Ising model on the pyrochlore lattice, with J₁, W and h

The infinite pyrochlore lattice has sites (0,0,0), (1,1,0), (1,0,1), (0,1,1), repeated with periods (2,2,0), (2,0,2) and (0,2,2), with metric R² = x² + y² + z². Each site has a spin σ = ±1, and H = Σ J σᵢσⱼ + Σ W σᵢσⱼσₖ − Σ h σᵢ, counting each pair once, with couplings labelled by symmetry class. W acts on every image of the straight row (0,0,0), (1,1,0), (2,2,0) (3 per site).

class | R² | example | pairs per site
1 | 2 | (0,0,0) to (1,1,0) | 3

Bound the ground-state energy per site, E₀, for (J₁, W, h) = (3, −1, 10), (3, 1, 24) and (5, 1, 2).

With spatial averages M = ⟨σ⟩, C = ⟨σᵢσⱼ⟩ and T = ⟨σᵢσⱼσₖ⟩, the energy per site is E = 3J₁C₁ + 3WT − hM. An inequality that holds in every state of a small cluster can be averaged over all the cluster's symmetry images. That makes it a linear constraint on these moments in any configuration, periodic or not. Below, a, b, c, … are the values on a cluster's sites, in order, and brackets give the classes of their pairs. Each step adds a constraint that the last optimum violates, and minimizes E again. The steps were picked from a wider search, with the final certificate known.

For (3, −1, 10), E = −10M + 9C₁ − 3T. Term by term, E ≥ −22 at the moments (M, C₁, T) = (1, −1, 1).
On the pair a (0,0,0), b (1,1,0) [in class 1], L₁ = ⟨(1−a)(1−b)⟩ = 1 − 2M + C₁ ≥ 0. It was −2 at the last optimum; now linear programming gives E ≥ −12 at (0, −1, 1).
On the equilateral triangle a (0,0,0), b (1,1,0), c (1,0,1) [all pairs in class 1], ⟨(a+b+c)²⟩ = 3 + 6C₁ ≥ 1, as the sum is odd, so L₂ = 1 + 3C₁ ≥ 0. It was −2; now E ≥ −28/3 at (1/3, −1/3, 1).
On (0,0,0), (1,1,0), (2,2,0), add these lines, whose means follow the arrows:
  −(a + c) → −2M
  ab + bc → 2C₁
  −2abc → −2T
Over 2³ states the least sum is −2, so L₃ = 1 − M + C₁ − T ≥ 0. It was −2/3; now E ≥ −22/3 at (1/3, −1/3, 1/3).
On the regular tetrahedron a (0,0,0), b (1,1,0), c (1,0,1), d (0,1,1) [all pairs in class 1], ⟨(a+b+c+d−1)²⟩ = 5 − 8M + 12C₁ ≥ 1, so L₄ = 1 − 2M + 3C₁ ≥ 0. It was −2/3; now E ≥ −13/2 at (1/2, 0, 1/2).
The certificate is E + 13/2 = (9/4)L₁ + 3L₃ + (5/4)L₄, in which no term is negative. From above, a search of periodic cells suggests σ = −1 only where x + y + z ≡ 0 mod 4 (4-site cell). Per cell 6 of 12 pairs are antiparallel, which matches the optimum, so E₀ = −13/2.
Relative to the ordering energy (a uniformly random configuration’s energy minus this one’s), 13/2, the gap went 238%, 85%, 44%, 13%, 0, and dropping one constraint reopens it to 23% (L₁), 23% (L₃) or 13% (L₄). For general couplings the multipliers are (3W + 3h − 6J₁)/4 on L₁, −3W on L₃ and (6J₁ + 3W − h)/4 on L₄. Varying h alone, the proof holds for 7 ≤ h ≤ 15. Above 15 the structure is beaten by σ = +1 everywhere, with moments (1, 1, 1).

For (3, 1, 24), E = −24M + 9C₁ + 3T. With L₁ to L₄, E ≥ −18 at (1, 1, −1).
On the sites of L₃, add:
  −(a + c) → −2M
  −(ab + bc) → −2C₁
  2abc → 2T
Over 2³ states the least sum is −2, so L₅ = 1 − M − C₁ + T ≥ 0. It was −2; now E ≥ −27/2 at (1/2, 0, −1/2).
The certificate is E + 27/2 = (39/4)L₁ + (3/4)L₄ + 3L₅. Take σ = −1 only at (0,0,0), (2,3,1), (3,1,2), (1,2,3), with periods (4,0,0), (0,4,0), (0,0,4) (16-site cell). Per cell 24 of 48 pairs are antiparallel, which matches the optimum, so E₀ = −27/2.
Relative to the ordering energy, 27/2, the gap went 33%, 0, and dropping one constraint reopens it to 48% (L₁), 3.7% (L₄) or 33% (L₅). The simpler choice of σ = +1 everywhere has moments (1, 1, 1), so the certificate's nonzero term is L₄ = 2, and it lies (3/4)·2 = 3/2 above the lower bound.

For (5, 1, 2), E = −2M + 15C₁ + 3T. With L₁ to L₅, E ≥ −8 at (0, −1/3, −1).
On the sites of L₃, add:
  a + c → 2M
  ab + bc → 2C₁
  2abc → 2T
Over 2³ states the least sum is −2, so L₆ = 1 + M + C₁ + T ≥ 0. It was −1/3; now E ≥ −7 at (0, −1/3, −2/3).
On a (1,2,−1), b (0,0,0), c (1,1,0), d (2,2,0), e (3,3,0), f (1,0,1), g (0,1,1), k (3,2,1), l (2,3,1), m (1,−1,2), o (2,0,2), p (3,1,2), r (4,2,2), s (3,0,3), t (2,1,3), add:
  4(c + d + f + k + o + p) + 2(a + b + e + m + r + s) → 36M
  8(ac + ad + bc + bf + cd + cf + de + dk + ek + fm + fo + kp + kr + mo + op + os + pr + ps) + 2(bg + el + st) + cg + dl + fg + kl + ot + pt → 156C₁
  3(ab + ae + bm + er + ms + rs) − (ag + al + ck + cl + co + df + dg + dp + fp + ft + gm + go + ko + kt + lp + lr + mt + rt) → 0, in a further class 2, with R² = 6
  5(acf + adk + bcd + bfo + cde + cfm + dkr + ekp + fos + kps + mop + opr) → 60T
Over 2¹⁵ states the least sum is −84, so L₇ = 7 + 3M + 13C₁ + 5T ≥ 0. It was −2/3; now E ≥ −33/5 at (0, −1/3, −8/15).
On a (0,0,0), b (1,1,0), c (2,2,0), d (3,3,0), e (1,0,1), f (0,1,1), g (3,2,1), k (2,3,1), l (2,0,2), m (3,1,2), o (0,2,2), p (1,3,2), r (3,0,3), s (2,1,3), t (1,2,3), u (0,3,3), add:
  4(a + d + r + u) + b + c + e + f + g + k + l + m + o + p + s + t → 28M
  3(bc + el + fo + gm + kp + st) + 2(ab + ae + af + be + bf + cd + cg + ck + dg + dk + ef + gk + lm + lr + ls + mr + ms + op + ot + ou + pt + pu + rs + tu) → 66C₁
  2(abc + ael + afo + bcd + dgm + dkp + elr + fou + gmr + kpu + rst + stu) → 24T
Over 2¹⁶ states the least sum is −34, so L₈ = 17 + 14M + 33C₁ + 12T ≥ 0. It was −2/5; now E ≥ −131/20 at (1/20, −3/10, −13/20).
The certificate is E + 131/20 = (93/40)L₄ + (3/10)L₇ + (1/8)L₈. Take σ = −1 only where 5x + 3y + z ≡ 0, 2, 6, 10 mod 12 (12-site cell). Per cell 24 of 36 pairs are antiparallel, and the moments are (0, −1/3, −4/9), so −131/20 ≤ E₀ ≤ −19/3. The gap, (3/10)·(4/9) + (1/8)·(2/3) = 13/60, comes from L₇ = 4/9 and L₈ = 2/3. The search did not close it.
Relative to the ordering energy, 19/3, the gap went 26%, 11%, 4.2%, 3.4%, and dropping one constraint widens it to 24% (L₄), 4.6% (L₇) or 4.2% (L₈). The simpler choice of σ = −1 only where x + y + z ≡ 0 mod 4 (4-site cell) has moments (1/2, 0, 1/2), so the certificate's nonzero terms are L₇ = 11 and L₈ = 30, and it lies (3/10)·11 + (1/8)·30 = 141/20 above the lower bound.

The searches whose results were kept took 2 s.